The one-dimensional soft-Coulomb model of H₃⁺

Two electrons on a continuous line repel by w(r) = 1/√(r² + 2.25), in atomic units. Fixed nuclei of charges 1, 1 and 1 at x = −2.25, 0.75 and 2.25 attract each with v(x) = −1/√((x + 2.25)² + 2.25) − 1/√((x − 0.75)² + 2.25) − 1/√((x − 2.25)² + 2.25). E is the lowest singlet, and E′ the lowest triplet. Nuclear repulsion is not included.

Bounds, including those on v, orbital energies and Onsager's cost, are rounded outwards (lower ones down, upper ones up). Gaps and the percentage recovered come from the printed numbers.

Cutting the line at ±11 with Neumann conditions can only lower E, and v ≥ −0.285 outside. With one or two electrons out there, their repulsion dropped and the rest bounded as below, the energy is at least −1.270 − 0.285 = −1.555 or −2 × 0.285 = −0.570. So a lower bound for |x| < 11 holds on the whole line, up to −1.555.

At the nuclei, v(−2.25) = −2/3 − 1/√11.25 − 1/√22.5 = −1.176, v(0.75) = −1/√11.25 − 2/3 − 1/√4.5 = −1.436 and v(2.25) = −1/√22.5 − 1/√4.5 − 2/3 = −1.349. Inside the cuts, orbitals 1 to 4 have energies of at least −1.270, −0.998, −0.748, −0.535. Dropping w gives E ≥ −2 × 1.270 = −2.540.

Onsager: w is positive definite, so the two electrons with countercharges 0.5, 0.8 and 0.5 at −2.25, 0.75 and 2.25 have energy ≥ 0, self-terms included. In place of their repulsion, v becomes −0.5/√((x + 2.25)² + 2.25) − 0.2/√((x − 0.75)² + 2.25) − 0.5/√((x − 2.25)² + 2.25), at a cost of ½(2 + 0.5² + 0.8² + 0.5²)w(0) + 0.4w(1.5) + 0.4w(3) + 0.25w(4.5) ≤ 1.408. The new levels inside the cuts give E ≥ −2 × 0.456 − 1.408 = −2.320, recovering 49% of w's effect (about 0.453).

A preliminary trial state gives E ≤ −2.08. Bazley's inequality w ≥ P[P(w + c)⁻¹P]⁻¹P − c holds for any projection P and shift c > 0. If P keeps the orbital products with energy under the cutoff −2.08 + c, all others stay at or above −2.08, and a finite matrix gives the bound. For the orbitals (1,1) alone, ⟨w⟩ ≈ 0.493 would become 1/1.999 − 0.05 ≈ 0.450 at c = 0.05. The cutoff −2.03 keeps (1,1) and (1,2), where 1/(w + 0.05) ≈ [[1.999, −0.165], [−0.165, 2.181]]. From unrounded entries and orbital energies, H becomes [[−2.086, 0.038], [0.038, −1.856]], which gives −2.093. The final trial state's main configurations in the first eight orbitals have these uncertified weights.
orbitals | energy | in that matrix's lowest state | in the final trial state
(1,1) | −2 × 1.270 = −2.540 | 0.9746 | 0.8935
(1,3) | −1.270 − 0.748 = −2.018 | left out | 0.0411
(2,2) | −2 × 0.998 = −1.996 | left out | 0.0358
(1,2) | −1.270 − 0.998 = −2.268 | 0.0254 | 0.0271
(2,3) | −0.998 − 0.748 = −1.746 | left out | 0.0008
(1,4) | −1.270 − 0.535 = −1.805 | left out | 0.0004
(3,3) | −2 × 0.748 = −1.496 | left out | 0.0004
all others | – | under 0.0005 | 0.0009

Rayleigh–Ritz with walls at ±11 gives upper bounds, and gaps are relative to w's effect, 0.453.
c | cutoff | Neumann states | lower | upper | gap | time
0.05 | −2.03 | 2 | −2.093 | −2.050 | 9.5% | 50 ms
0.3 | −1.78 | 5 | −2.0876 | −2.0846 | 0.66% | 40 ms
0.7 | −1.38 | 13 | −2.08680 | −2.08617 | 0.14% | 50 ms
1.5 | −0.58 | 39 | −2.08661 | −2.08648 | 0.029% | 60 ms
3 | 0.92 | 105 | −2.086580 | −2.086565 | 0.0033% | 70 ms
At the fixed cutoff −0.58, c = 0.075 gives −2.086994, c = 0.75 gives −2.086685, c = 1.5 gives −2.086609 and c = 1.65 gives only the omitted states' −0.58 − 1.65 = −2.23. Altogether −2.086580 ≤ E ≤ −2.086565.

The same method encloses the other state.
state | bound without w (inside the cuts) | main orbitals and weight | lower | upper | minus E
lowest triplet | −2.268 | (1,2), 96% | −1.973181 | −1.973169 | [0.113384, 0.113411]

Moving the three nuclei gives:
spacings | nuclear repulsion | that plus E | E′ − E
2, 0.5 | w(0.5) + w(2) + w(2.5) = 1.3755 | [−1.02675, −1.02674] | [0.25260, 0.25262]
2.5, 1 | w(1) + w(2.5) + w(3.5) = 1.1603 | [−1.07919, −1.07918] | [0.17469, 0.17471]
3, 1.5 | w(1.5) + w(3) + w(4.5) = 0.9803654 | [−1.106215, −1.106199] | [0.113384, 0.113411]
3.5, 2 | w(2) + w(3.5) + w(5.5) = 0.8380 | [−1.11235, −1.11234] | [0.06969, 0.06972]
4.5, 3 | w(3) + w(4.5) + w(7.5) = 0.6397 | [−1.09063, −1.09062] | [0.02262, 0.02264]
So along this path the total has a local minimum between (3, 1.5) and (4.5, 3).